Replacing the long-range repulsion in the cation of p-phenylenediamine by a short-range lower bound

The neutral parent is C₆H₈N₂, with the SMILES Nc1ccc(N)cc1. Its eight heavy atoms, numbered in that order, have one π orbital each, and the eight bonds are 1–2–3–4–5–6, 7–8, 2–8 and 5–7. The Hamiltonian is H = −t Σ hᵢⱼ + Σ εᵢnᵢ + U Σ nᵢ↑nᵢ↓ + Σ Vᵢⱼ(nᵢ − zᵢ)(nⱼ − zⱼ), where hᵢⱼ = Σσ (c†ᵢσ cⱼσ + h.c.) hops along a bond. Here t = 2.4 eV and U = 11.26 eV. The site energy εᵢ is −10 eV on nitrogens 1 and 6, and 0 elsewhere. The core charge zᵢ is 2 on atoms 1 and 6, and 1 elsewhere. The geometry is idealized as flat, with bonds of 1.4 Å, regular rings and radial bonds from the rings. The last sum has each pair of atoms once. At r Å apart, Vᵢⱼ is Ohno's form U/√(1 + (Ur/14.4)²) rounded to 0.01 eV, which at the shortest distances gives 7.59 eV at 1.40 Å, 5.25 eV at 2.425 Å and 4.68 eV at 2.80 Å.

E₀ is the lowest energy of this finite Pariser–Parr–Pople model with nine π electrons. How much of the repulsion can a short-range model keep, while staying below it as an operator?

Bounds are rounded outwards (lower ones down, upper ones up), and the uniform repulsion W is rounded down. Errors come from the printed numbers.

Up to one-body terms the repulsion is ½Σᵢⱼ Vᵢⱼnᵢnⱼ, with Vᵢᵢ = U. Its rows for inequivalent atoms are:
atom 1: 11.26, 7.59, 5.25, 3.67, 3.28, 2.51, 3.67, 5.25
atom 2: 7.59, 11.26, 7.59, 5.25, 4.68, 3.28, 5.25, 7.59
atom 3: 5.25, 7.59, 11.26, 7.59, 5.25, 3.67, 4.68, 5.25

Put xᵢ = nᵢ − ρᵢ, with ρ = (1.5, 1.02, 0.99, 0.99, 1.02, 1.5, 0.99, 0.99) rounded from the symmetry-averaged density of H's numerical ground state, so that Σxᵢ = 0; all eigenvalues below are on such neutral vectors. If V − W is positive semidefinite on them, dropping ½x·(V − W)x can only lower the energy. This is Onsager's argument, and it leaves the repulsion W and a one-body potential. The simpler model's ground state, tried in the full H, also gives an upper bound. A uniform on-site W can be as large as V's least eigenvalue, 1.782 eV, whose charge pattern is (0.12, −0.47, 0.37, −0.37, 0.47, −0.12, −0.37, 0.37). With W = 1.78 eV, the dropped term's mean in H's numerical ground state is spread over V's eigenvectors as follows.

eigenvalue v | ⟨x²⟩ along it | ½(v − 1.78)⟨x²⟩
1.782 | 0.8671 | 0.001
2.597 | 0.5721 | 0.234
3.100 | 0.6339 | 0.418
4.125 | 0.4757 | 0.558
6.880 | 0.2351 | 0.600
8.920 | 0.1702 | 0.608
13.663 | 0.1589 | 0.944

A small semidefinite program then chooses, for each of three ranges, a W that is positive semidefinite on neutral vectors and makes that mean nearly least, and V − W ⪰ 0 is checked exactly after rounding. The table has one entry of each symmetry class where some W isn't 0.

atom or pair | V | W on-site | W up to one bond | W up to two bonds
1 | 11.26 | 5.83 | 4.37 | 8.30
2 | 11.26 | 0.19 | 1.44 | 6.40
3 | 11.26 | 2.51 | 6.01 | 6.56
1–2 | 7.59 | 0 | −0.43 | 4.05
2–3 | 7.59 | 0 | 0.63 | 3.00
3–4 | 7.59 | 0 | 2.91 | 2.91
1–3 | 5.25 | 0 | 0 | 1.62
2–4 | 5.25 | 0 | 0 | 0.63
3–8 | 5.25 | 0 | 0 | 0.57

Each interacting model's energy is certified by Cholesky factorization in every spin sector, in about 5.0 s. The best determinant found gives −36.074 eV, which is 0.814 eV above the last row's upper bound. Errors are measured from that bound, as shares of this correlation energy.

W | largest eigenvalue of V − W | dropped term's mean in H's state | Σ⟨nᵢ↑nᵢ↓⟩ in the simpler model | E₀ ≥ | E₀ ≤ | lower bound's error
none (Hartree) | 13.66 | 6.132 | 2.53 | −43.810 | −35.691 | 850%
uniform on-site | 11.88 | 3.363 | 2.39 | −40.663 | −36.288 | 464%
on-site | 11.02 | 2.365 | 2.38 | −39.572 | −36.436 | 330%
up to one bond | 10.65 | 0.999 | 2.30 | −38.061 | −36.626 | 144%
up to two bonds | 0.70 | 0.283 | 2.31 | −37.176 | −36.883 | 35%
all of V | 0.00 | 0.000 | 2.30 | −36.889 | −36.888 | –

Cutting V off in the fluctuations x, while keeping the one-body potential, isn't safe. Taking U alone or U and the bonds' Vᵢⱼ as W leaves least eigenvalues of −9.48 and −10.21 eV in V − W, and gives energies of about −28.465 and −43.669 eV, the first of which is above E₀.